Boundary terms in a cluster bound for the Hubbard model on the chain at n = 1/5

Spin-½ electrons move on an infinite one-dimensional lattice. The bonds are j–(j+1). Each site has two bonds.

  H = −Σ_bonds t T_ij + Σ_sites U d_i,

with T_ij = Σ_σ (c†_iσ c_jσ + h.c.), n_i = n_i↑ + n_i↓ and d_i = n_i↑ n_i↓. Here t = 1 and U = 5. There are n = 1/5 electrons per site, and e is the ground-state energy per site.

Take 6 consecutive sites, numbered 1 to 6. Which equalities between the means of equivalent operators raise its lower bound on e most, starting from equal weights?

Bounds are rounded outwards (lower ones down, upper ones up). Gaps and percentages come from the printed numbers.

Averaging a ground state over the lattice's symmetries keeps its energy and gives equivalent terms equal means. So if a cluster operator h has the same total coefficient, for each type of term, as one cell of H − μ Σ n_i, then e − 0.2μ = ⟨h⟩, which is at least the lowest level λ of h over all sectors of particle number and Sᶻ. Each bound has its own best μ, and a cluster's means refer to a mixture of the lowest states of h with the right density. The cluster has the bonds 12 23 34 45 56. Equal weights give
  h = −0.2(T_12 + T_23 + T_34 + T_45 + T_56) + (5/6)(d_1 + d_2 + d_3 + d_4 + d_5 + d_6) − μ[(1/6)(n_1 + n_2 + n_3 + n_4 + n_5 + n_6)],
and e ≥ −0.4174 at μ ≈ −1.71. The largest sector has 400 states. Some of the means that should agree are (uncertified)
  T_12 0.262, T_23 0.504, T_34 0.581;
  n_1 0.079, n_2 0.221, n_3 0.300.

Upper bounds come from trial states. Uncorrelated sites, filled at random so as to minimize just the on-site terms, have energy 0. A Hartree–Fock state (local spins up to 0.10, a net spin of 0.10 per site) gives e ≤ −0.3741. Matrix-product states of bond dimension 16 and 40 give e ≤ −0.3784 and −0.3787. A gap is the distance from a lower bound to −0.3787, relative to the energy 0.3787 gained over the uncorrelated sites.

If operators F and G are equivalent in the lattice, a multiple of F − G may be added to h, and the best one forces ⟨F⟩ = ⟨G⟩. Below, operators are averaged over the permutations generated by (1 6)(2 5)(3 4). We write R_kij = c†_k↑ c†_k↓ (c_i↓ c_j↑ + c_j↓ c_i↑) + h.c. For the five types of operator whose means disagree most, among simple ones on up to three orbitals, imposing just the most violated relation gives
  T_34 − T_12, with mean 0.319: e ≥ −0.4057;
  n_3 − n_1, with mean 0.221: e ≥ −0.3964;
  T_24 − T_13, with mean 0.183: e ≥ −0.4058;
  T_25 − T_14, with mean 0.115: e ≥ −0.4137;
  n_3 T_45 − n_1 T_23, with mean 0.040: e ≥ −0.4128.
Each step below makes such trials and keeps the best, reoptimizing all coefficients.
step | F | G | ⟨F⟩, ⟨G⟩ before | both after | lower bound | its rise as a share of the starting gap
1 | n_3 | n_1 | 0.300, 0.079 | 0.176 | −0.3964 | 54%
2 | T_12 | T_34 | 0.416, 0.339 | 0.395 | −0.3913 | 13%
3 | R_346 | R_124 | 0.009, 0.003 | 0.007 | −0.3909 | 1.0%
4 | n_2 T_35 | n_3 T_46 | 0.021, 0.016 | 0.019 | −0.3907 | 0.5%

At step 2 the largest mismatch, 0.105 between T_25 and T_14, would have gained 0.0028, against 0.0051 for the one kept. Steps 3 and 4 bring in operators that h did not contain. Rounded to three decimals, the final certificate, at μ = −1.705, adds to h
  0.369(n_3 − n_1) + 0.127(T_12 − T_34) + 0.155(R_346 − R_124) + 0.055(n_2 T_35 − n_3 T_46).
With 0, 1, 2, … electrons the lowest levels are about 0.000, −0.050, −0.050, 0.02, 0.21, 0.55, 1.06, 1.96, 2.89, 3.99, 5.15, 6.68, 8.41. The proved minimum gives e ≥ −0.0498 − 1.705 × 0.2 = −0.3908. A separate certificate, not shown, has less rounded coefficients, and its own minimum over all particle numbers gives −0.3907.

Optimizing the weights of H's terms imposes 6 relations and gives −0.3907. Whole families, with S_i the spin at i, P_ij = c†_i↑ c†_i↓ c_j↓ c_j↑ + h.c., X_ij = Σ_σ (c†_iσ c_jσ + h.c.) n_i,−σ, Y_ij = Σ_σ (c†_iσ c_jσ + h.c.)(n_i,−σ − n_j,−σ)² and S_ij = ½ c†_i σ c_j + h.c. (σ being the Pauli matrices), add next to nothing to that. The trials were of T_ij, n_i n_j, S_i·S_j, P_ij, X_ij, Y_ij, n_i d_j, d_i d_j, n_k T_ij, S_k·S_ij, R_kij, d_k T_ij, n_k n_i n_j, n_k S_i·S_j and d_k S_i·S_j, alone and in combination.

The gap 0.0120 of the best bound splits among the terms of H by the difference of their uncertified means:
term | coefficient per site | mean in the bound | in the best trial state | part of the gap
d_i | 5 | 0.00053 | 0.00075 | 0.0011
T_ij | −1 | 0.39333 | 0.38248 | 0.0109

Result: −0.3907 ≤ e ≤ −0.3787, a gap of 3.2%. The lower bound comes from the separate certificate for step 4. The best mean-field energy found, −0.3741, is too high by 0.0046 to 0.0166.